Two equal rooms joined by two doors

The hard box 0 < x < 12, 0 < y < 6 has a thin hard wall at x = 6, open for 0 < y < 1 and 3 < y < 5. Bound the lowest levels of the continuum −∇².

Bounds, including those on the lowest level's shift, are rounded outwards (lower ones down, upper ones up). Gaps and the shift come from the printed numbers.

Without the wall, the first levels are 5π²/144 = 0.3427 and π²/18 = 0.548311. With the doors shut, the first is π²/18 = 0.548311. At energy E, the mode sin qy with q = mπ/6 has κ = √(q² − E), and with unit value at the wall and zero at both ends, its slope drops there by D = 2κ coth 6κ.

Weinstein's method lowers the levels by relaxing ψ = 0 on the wall to the single condition ∫gψ dy = 0. Take g = 3 on (1, 1.25), 4 on (1.25, 2.75), 12 on (2.75, 3), 8 on (5, 5.25) and 1 on (5.25, 6), so that G = ∫g sin qy dy = [3 cos(q) + cos(5q/4) + 8 cos(11q/4) − 12 cos(3q) + 8 cos(5q) − 7 cos(21q/4) − cos(6q)]/q. At E = 0.504:

m | κ | D | G | G²/D ≤
1 | 0.47942i | −3.532 | 9.501 | −25.55
2 | 0.7698 | 1.540 | 3.898 | 9.87
3 | 1.401 | 2.802 | 0.149 | 0.01
4 | 1.9704 | 3.941 | −5.939 | 8.95
5 | 2.520 | 5.040 | 2.494 | 1.24
6 | 3.0603 | 6.121 | −0.450 | 0.04
7 | 3.596 | 7.192 | −2.0775 | 0.61
8 | 4.128 | 8.256 | −1.671 | 0.34
9 | 4.6586 | 9.317 | 0.604 | 0.04
10 | 5.188 | 10.38 | 3.886 | 1.46

The later terms add at most 2.97, for a total of at most −0.02. A negative total means that the constraint removes the one level below E, so λ₁ ≥ 0.504. From above, let ψ solve −∇²ψ = Eψ in each room. Across the doors it is piecewise linear, with 0 at the ends and 1 at 0.5, 6 at 3.5, 6 at 4 and 5 at 4.5. Its transform is F = [4 sin(q/2) − 2 sin(q) − 12 sin(3q) + 12 sin(7q/2) + 2 sin(4q) + 8 sin(9q/2) − 10 sin(5q)]/q². At E = 0.514:

m | κ | D | F | F²D ≤
1 | 0.48974i | −4.755 | 7.351 | −256.9
2 | 0.7633 | 1.527 | −6.204 | 58.8
4 | 1.968 | 3.936 | 5.133 | 103.8
5 | 2.518 | 5.036 | −2.687 | 36.4
7 | 3.5944 | 7.189 | 1.567 | 17.7
8 | 4.127 | 8.254 | 0.296 | 0.8
10 | 5.187 | 10.37 | −0.627 | 4.1
11 | 5.715 | 11.430 | 1.04155 | 12.4
13 | 6.769 | 13.54 | −0.746 | 7.6
14 | 7.295 | 14.59 | 0.320 | 1.5

The modes that the table skips have F = 0. The later terms add at most 5.6, for a total of at most −8.2. This has the sign of ∫|∇ψ|² − Eψ², so λ₁ ≤ 0.514. With several functions of each kind the sums become matrices, whose negative eigenvalues count the levels. The first row below starts afresh, with a constant g on each piece of wall and a single hat function in each door, and later rows subdivide these, most finely near the wall's tips. Levels that the first row already fixes to within 0.05% are left out.

functions g, ψ | λ₁ | λ₃ | λ₄ | λ₁'s gap/shift | time
2, 2 | 0.490 to 0.520 | 1.07 to 1.22 | 1.358 to 1.368 | 74% | 0.1 s
9, 7 | 0.5051 to 0.5102 | 1.153 to 1.176 | 1.361 to 1.364 | 13% | 0.1 s
16, 14 | 0.5069 to 0.5083 | 1.161 to 1.168 | 1.361 to 1.363 | 3.4% | 0.2 s
33, 31 | 0.50754 to 0.50766 | 1.164 to 1.165 | 1.362 to 1.363 | 0.30% | 0.4 s

The shift of λ₁ from the shut room is 0.04065 to 0.04078, and the table divides by the first. This shift is also the splitting from the lowest odd state, since that ignores the doors.